Randomly frozen atoms in a harmonic simple orthorhombic lattice: the zero-point energy

Atoms of mass 1 on the infinite simple orthorhombic lattice have one displacement x each. A site has 2 a-axis bonds, 2 b-axis bonds and 2 c-axis bonds. A bond costs ½K(x_i − x_j)², with K = 1 (a-axis), 3 (b-axis) and 3 (c-axis). Independently, with probability 2/3, each atom is frozen in place.
Bound the quantum ground-state energy per atom, e, with ħ = 1.

Bounds and ranges, including those in percent, are rounded outwards (lower ends down, upper ends up). Gaps and other percentages come from the printed bounds.

Let ξ = 1 or 0 be the factor on an atom's inverse mass, so that ξ_k = ⟨ξᵏ⟩ = 1/3 for every k ≥ 1. With D the force-constant matrix in mass-weighted coordinates, e = ½ tr √D per atom. This is 1.814995 to 1.815074 if every ξ = 1, and 0 if every ξ = 0. It is jointly concave in the ξ's and, as a trace norm, jointly convex in their square roots. By Jensen's inequality, the uniform crystal with ξ = 1/3 gives e ≤ 1.048, and that with ξ = 1/9 = ⟨√ξ⟩² gives e ≥ 0.604. The latter is also the energy of two pure domains, up to rounding.

At most μ₀ = 1/3 mode per atom can have ω > 0. The moments μ_k = tr Dᵏ per atom are sums over closed walks on the atoms. Staying has the weight 14/m, and stepping along a bond −K/m. Using one atom j times brings a factor ξ_j:
μ₁ = 14ξ₁ = 14/3
μ₂ = 196ξ₂ + 38ξ₁² = 626/9
μ₃ = 2744ξ₃ + 1596ξ₁ξ₂ = 1092
μ₄ = 38416ξ₄ + 29792ξ₁ξ₃ + 15222ξ₂² + 2236ξ₁²ξ₂ + 792ξ₁⁴ = 483286/27
μ₅ = 537824ξ₅ + 521360ξ₁ξ₄ + 544180ξ₂ξ₃ + 78260ξ₁²ξ₃ + 78260ξ₁ξ₂² + 55440ξ₁³ξ₂ = 8212036/27

Now 2e sums ω over the modes, and μ_k sums ω²ᵏ. By Hölder's inequality, e ≤ ½√(μ₀μ₁) ≤ 0.6237 and e ≥ ½√(μ₁³/μ₂) ≥ 0.6043. Polynomials that are nonnegative for ω ≥ 0 and have no odd power beyond ω, summed over the modes, do better:
(ω − 3)²(ω − 4)²(ω² + 14ω + 61) = ω⁶ − 62ω⁴ + 2245ω² − 8232ω + 8784 ≥ 0, so 16464e ≤ 8784μ₀ + 2245μ₁ − 62μ₂ + μ₃, or e ≤ 0.6186.
ω(ω − 4)⁴(ω³ + 16ω² + 92.8ω + 204.8) = ω⁸ − 67.2ω⁶ + 1792ω⁴ − 28672ω² + 52428.8ω ≥ 0, so 104857.6e ≥ 28672μ₁ − 1792μ₂ + 67.2μ₃ − μ₄, or e ≥ 0.6164.

Such polynomials with n double roots need the moments up to μ_2n, and the best roots are Gauss nodes. The moments are exact, from an expansion in the fluctuations of ξ with the listed number of terms.
n | μ_2n/μ_(2n−1) | terms | e ≥ | e ≤ | gap/upper bound | seconds from n − 1 to n
2 | 16.4 | 780 | 0.61730 | 0.61847 | 0.19% | 0.004
3 | 17.5 | 6588 | 0.618211 | 0.618305 | 0.015% | 0.01
4 | 18.4 | 52116 | 0.618285 | 0.618297 | 0.0019% | 0.1
5 | 19.0 | 399756 | 0.618294 | 0.618296 | 0.00032% | 0.9
In all, 0.618294 ≤ e ≤ 0.618296.

The random mixture lies 2.193% to 2.198% above two pure domains. At other probabilities, with n = 5:
probability | μ₁ | μ₂ | e ≥ | e ≤ | excess over domains
0.1 | 12.6 | 207.18 | 1.63963 | 1.64032 | 0.37% to 0.42%
0.25 | 10.5 | 168.375 | 1.373972 | 1.374123 | 0.93% to 0.95%
0.5 | 7 | 107.5 | 0.923136 | 0.923147 | 1.718% to 1.725%
0.75 | 3.5 | 51.375 | 0.464750 | 0.464752 | 2.420% to 2.425%
0.9 | 1.4 | 19.98 | 0.186618 | 0.186619 | 2.815% to 2.821%